Quantum bond vibrations in a C₁₆H₁₂ skeleton with one four-membered ring, one five-membered ring and one seven-membered ring

In a Su–Schrieffer–Heeger model without Coulomb terms, 16 π electrons in all, each of spin ½, move on 16 carbon atoms, bonded along 1–2–3–4–5–6–7–8–9–3, 5–12–13–14–15–16–12, 7–11–10–8. The one-electron matrix h has −t on each of the 18 bonds, and each t is the coordinate of its own untruncated oscillator, with the potential (t − 1)²/κ and the quantum ω. In units of an unstrained bond's hopping, κ = 0.6 and ω = 0.05. Enclose the ground energy E, counted from the free oscillators' zero-point energy.

Bounds are rounded outwards (lower ones down, upper ones up), and both terms of a bond's energy are rounded so as to lower it. The tables' gaps come from the printed numbers.

At t = 1, det(x + h) = (x² + x − 1)(x¹⁴ − x¹³ − 16x¹² + 15x¹¹ + 95x¹⁰ − 82x⁹ − 259x⁸ + 199x⁷ + 329x⁶ − 214x⁵ − 181x⁴ + 97x³ + 36x² − 15x − 1). The occupied Hückel levels are −2.428, −2.148, −1.835, −1.480, −0.881, −0.631, −0.618, −0.447, which before rounding give −20.937. A Lewis structure that doubles 1–2, 3–4, 5–12, 6–7, 8–9, 10–11, 13–14, 15–16, at t = 1.6, gives E ≤ −8·2.6 = −20.8.

At any geometry the electrons' energy is at least −tr|X|, with X = h − μ, and tr|X| ≤ tr(A + XA⁻¹X)/2 for every matrix A > 0. That is quadratic in the t's, so H lies above a set of softened harmonic oscillators. For μ = 0 and a diagonal A, each atom adds −A/2. A bond gains −ct², with c the mean of 1/A on its two atoms, and its ground energy is −c/(1 − κc) + (ω/2)(√(1 − κc) − 1).
A = 2.1, as in McClelland's bound, gives E ≥ −16·1.05 − 18(0.6667 + 0.0039) = −28.8708. Better, take A = 1.5 on the one atom with one bond, 2 on the ten atoms with two bonds and 2.4 on the five atoms with three bonds:
one bond of type 1–2: c = 7/12, 1 − κc = 13/20, energy −0.8975 − 0.0049
four bonds of type 2–2: c = 1/2, 1 − κc = 7/10, energy −0.7143 − 0.0041
eleven bonds of type 2–3: c = 11/24, 1 − κc = 29/40, energy −0.6322 − 0.0038
two bonds of type 3–3: c = 5/12, 1 − κc = 3/4, energy −0.5556 − 0.0034
So E ≥ −(1·1.5 + 10·2 + 5·2.4)/2 − 1·0.9024 − 4·0.7184 − 11·0.636 − 2·0.559 = −28.64.

From above, relaxing the bonds to t = 1 + κp, with p the bond order, moves the levels to −3.22, −2.87, −2.45, −2.00, −1.34, −0.93, −0.92, −0.74, at an elastic cost of 4.020. From the unrounded levels, that determinant gives E ≤ −24.905, and mixing in states with one phonon and one electron–hole pair gives E ≤ −24.934 (40 ms). The unrounded levels' HOMO–LUMO gap goes from 0.507 to 0.956. The tables give upper minus lower bound relative to the upper bound's gain over Hückel, here 3.997. The choice A = |X|, with μ at the Fermi level, makes the inequality exact at one geometry. At the relaxed one its diagonal is 1.44, 1.89, 2.08, 1.70, 2.07, 1.76, 1.97, 1.97, 1.76, 1.66, 1.66, 2.02, 1.72, 1.76, 1.76, 1.72. The first two rows are worked above, and each later bound is a separate certificate with a full matrix A.
A | E ≥ | gap
a number | −28.8708 | 98%
by number of bonds | −28.64 | 93%
|X| with every t ≈ 1.35 | no bound: the oscillators are unstable | undefined
|X| at the relaxed geometry | −25.042 | 2.7%
optimized (80 ms) | −25.038 | 2.6%

At the relaxed geometry the comparison potential touches the true one and is convex, so for classical nuclei that geometry is the global minimum (to 10⁻⁶ in energy). The optimized A leaves frequencies of 0.45 to 0.87 times ω. Against the determinant it loses 0.133, 1.5% of that in the potential's minimum and 98.5% in zero-point energy, while the phonon admixture gains 0.029. Uncertified:
bonds | Hückel p | relaxed t | mean t in the lower bound
1–2 | 0.88 | 1.55 | 1.55
2–3 | 0.44 | 1.23 | 1.23
3–4 | 0.63 | 1.40 | 1.40
3–9, 5–6 | 0.51 | 1.29 | 1.30
4–5 | 0.58 | 1.34 | 1.34
5–12 | 0.48 | 1.30 | 1.29
6–7, 8–9 | 0.73 | 1.46 | 1.45
7–8 | 0.43 | 1.26 | 1.25
7–11, 8–10 | 0.32 | 1.15 | 1.16
10–11 | 0.82 | 1.53 | 1.52
12–13, 12–16 | 0.55 | 1.32 | 1.32
13–14, 15–16 | 0.71 | 1.44 | 1.43
14–15 | 0.59 | 1.34 | 1.34

one change | range of relaxed t | E ≥, relaxed A | E ≥, optimized A | E ≤ | gap
ω = 0.03 | as above | −24.988 | −24.986 | −24.922 | 1.6%
ω = 0.3 | as above | −25.721 | −25.652 | −25.054 | 15%
ω = 0.5 | as above | −26.264 | −26.103 | −25.132 | 23%
ω = 1 | as above | −27.622 | −27.134 | −25.284 | 43%
κ = 0.1 | 1.03 to 1.09 | −21.619 | −21.618 | −21.596 | 3.3%
κ = 0.2 | 1.06 to 1.18 | −22.301 | −22.300 | −22.259 | 3.1%
κ = 0.3 | 1.08 to 1.27 | −22.984 | −22.983 | −22.924 | 3.0%
κ = 1.2 | 1.26 to 2.13 | unstable | −29.201 | −29.014 | 2.3%
κ = 1.5 | 1.32 to 2.42 | unstable | −31.327 | −31.093 | 2.3%